A one-dimensional cluster ABCD with contact forces

The real line holds one particle A of mass 1, one particle B of mass 1, one particle C of mass 2 and a fixed centre D. H = Σpᵢ²/2mᵢ + Σgᵢⱼδ(xᵢ − xⱼ) over six pairs (ħ = 1), where g(AB) = −2, g(AC) = −2, g(AD) = 0, g(BC) = 1, g(BD) = −2 and g(CD) = −4. Is ABCD stable, and where is the bottom E of its spectrum?

Decimal bounds, including those on the margin of stability, are rounded outwards (lower ones down, upper ones up). Percentages come from the printed bounds.

A pair of reduced mass μ has the cusp exp(−κ|x|), with κ = −μg: κ(AB) = 2 × 1/2 = 1, κ(AC) = 2 × 2/3 = 4/3, κ(AD) = 0 × 1 = 0, κ(BC) = −1 × 2/3 = −2/3, κ(BD) = 2 × 1 = 2 and κ(CD) = 4 × 2 = 8. So AB is bound at −½ × 1 × 2 = −1, AC is bound at −½ × 4/3 × 2 = −4/3, BD is bound at −½ × 2 × 2 = −2 and CD is bound at −½ × 8 × 4 = −16.

Share each particle's kinetic energy equally among its attractive pairs (two for A, two for B, two for C), which then have reduced masses μ(AB) = 1, μ(AC) = 4/3, μ(BD) = 2 and μ(CD) = 4. Dropping the BC repulsion leaves E ≥ −Σμg²/2 = −122/3 ≥ −40.6667.

Barta: E is at least the least Hψ/ψ of any positive ψ. The product ψ of the six cusps cancels every δ, and decays in each gap at the rate a = Σκ of the pairs spanning it. With vᵢ = −∂ᵢ ln ψ/mᵢ, the twelve orderings up to reflection have
ordering | a | v | Hψ/ψ = −Σ½mv² | probability, rounded to sum to 1
ABCD | 7/3, 8/3, 10 | −7/3, −1/3, −11/3, 0 | −146/9 | 0.1265
ABDC | 7/3, 8/3, 26/3 | −7/3, −1/3, 0, 13/3 | −194/9 | 0.1460
ACBD | 7/3, 25/3, 10 | −7/3, −3, −5/3, 0 | −118/9 | 0.0405
ACDB | 7/3, 25/3, 7/3 | −7/3, −3, 0, 7/3 | −130/9 | 0.1735
ADBC | 7/3, 37/3, 26/3 | −7/3, 0, 11/3, 13/3 | −254/9 | 0.0315
ADCB | 7/3, 37/3, 7/3 | −7/3, 0, 5, 7/3 | −274/9 | 0.1172
BACD | 7/3, 8/3, 10 | −7/3, −1/3, −11/3, 0 | −146/9 | 0.1265
BADC | 7/3, 8/3, 26/3 | −7/3, −1/3, 0, 13/3 | −194/9 | 0.1460
BCAD | 7/3, 37/3, 10 | −7/3, −5, 7/3, 0 | −274/9 | 0.0273
BDAC | 7/3, 25/3, 26/3 | −7/3, 0, −1/3, 13/3 | −194/9 | 0.0467
CABD | 26/3, 25/3, 10 | −13/3, 1/3, −5/3, 0 | −182/9 | 0.0109
CBAD | 26/3, 37/3, 10 | −13/3, −11/3, 7/3, 0 | −254/9 | 0.0074
The least value, in ADCB and BCAD, proves E ≥ −274/9 ≥ −30.4445. The probabilities go as 1/Πa, and averaging with their unrounded values gives E ≤ −33991/1686 ≤ −20.1607.

The v need not be a gradient. Squaring ∂ᵢ + mᵢvᵢ proves E ≥ −max Σ½mv² whenever the separation speeds of two neighbours, before and after their exchange, add up to at least −2g: 4 for AB, 4 for AC, 0 for AD, −2 for BC, 4 for BD and 8 for CD. The centre D keeps v = 0. The optimum rounds to this, with v reversed and negated in mirror images.
ordering | v | Σ½mv²
ABCD | −3.16, −0.38, −3.97, 0 | 20.8259
ABDC | −2.91, −0.78, 0, 4.03 | 20.77915
ACBD | −3.62, −3.52, −1.93, 0 | 20.80505
ACDB | −2.85, −3.82, 0, 2.07 | 20.7961
ADBC | −2.06, 0, 3.22, 3.67 | 20.7749
ADCB | −1.93, 0, 4.18, 1.73 | 20.8313
BACD | −2.97, −1.75, −3.85, 0 | 20.7642
BADC | −2.59, −0.72, 0, 4.15 | 20.83575
BCAD | −1.76, −4.17, 1.93, 0 | 20.80015
BDAC | −2.22, 0, −0.72, 4.25 | 20.7859
CABD | −4.37, −0.47, −1.78, 0 | 20.79155
CBAD | −3.66, −3.25, 2.06, 0 | 20.79865
In ADCB, for instance, AD has 1.93 − 1.93 = 0 with DACB, DC has 4.18 + 3.82 = 8 with ACDB and CB has −2.45 + 0.45 = −2 with ADBC. Hence E ≥ −20.83575.

For an upper bound, let the rate in a gap depend freely on the two groups that it separates: a = 2.6 for A–BCD, 2.3 for B–ACD, 8.5 for C–ABD, 10.7 for D–ABC, 3.2 for AB–CD, 9.2 for AC–BD and 11.4 for AD–BC.
ordering | probability, rounded to sum to 1 | v | Σ½mv² | contacts Σga
ABCD | 0.1059 | −2.6, −0.6, −3.75, 0 | 17.62 | −5.2 + 3.2 − 42.8 = −44.8
ABDC | 0.1333 | −2.6, −0.6, 0, 4.25 | 21.62 | −5.2 − 6.4 − 34 = −45.6
ACBD | 0.0369 | −2.6, −3.3, −1.5, 0 | 15.40 | −5.2 + 9.2 − 21.4 = −17.4
ACDB | 0.1714 | −2.6, −3.3, 0, 2.3 | 16.92 | −5.2 − 36.8 − 4.6 = −46.6
ADBC | 0.0374 | −2.6, 0, 2.9, 4.25 | 25.65 | −22.8 + 8.5 = −14.3
ADCB | 0.1383 | −2.6, 0, 4.55, 2.3 | 26.73 | −45.6 + 2.3 = −43.3
BACD | 0.1197 | −2.3, −0.9, −3.75, 0 | 17.11 | −4.6 − 6.4 − 42.8 = −53.8
BADC | 0.1507 | −2.3, −0.9, 0, 4.25 | 21.11 | −4.6 − 34 = −38.6
BCAD | 0.0336 | −2.3, −4.55, 0.7, 0 | 23.59 | 2.3 − 22.8 = −20.5
BDAC | 0.0524 | −2.3, 0, 0.7, 4.25 | 20.95 | −4.6 − 17 = −21.6
CABD | 0.0113 | −4.25, −0.7, −1.5, 0 | 19.43 | −17 − 18.4 − 21.4 = −56.8
CBAD | 0.0091 | −4.25, −2.9, 0.7, 0 | 22.51 | 8.5 − 22.8 = −14.3
The unrounded entries give E ≤ −20.4079, and sums of 3, 8 and 24 such functions give −20.4541, −20.5373 and −20.5708 (1.2 s).

Against E ≤ −20.5708, relative gaps are 98% for shared kinetic energy, 48% for Barta and 1.1% for the unrounded v, whose bound is −20.8045 (30 ms). Dropping the BC repulsion lowers that to −22.482. Uncertified, the optimum's multipliers (and the trial state) give probability 0.177 (0.178) to ACDB, 0.184 (0.160) to ADCB and 0.139 (0.144) to BADC, the trial state's three likeliest orderings, while ⟨δ⟩ is 1.49 (1.45) for AB, 2.09 (1.92) for AC, 1.81 (1.84) for AD, 1.40 (1.45) for BC, 1.91 (1.91) for BD and 8.01 (8.00) for CD.

The same bound on the fragments gives thresholds of at least −17.9031 for B + ACD, −17 for AB + CD, at least −16.7245 for A + BCD, at least −3.4697 for C + ABD, −10/3 for AC + BD, at least −2.1967 for D + ABC and 0 for AD + BC. So ABCD is stable, by at least 2.6677, or about 13% of |E|.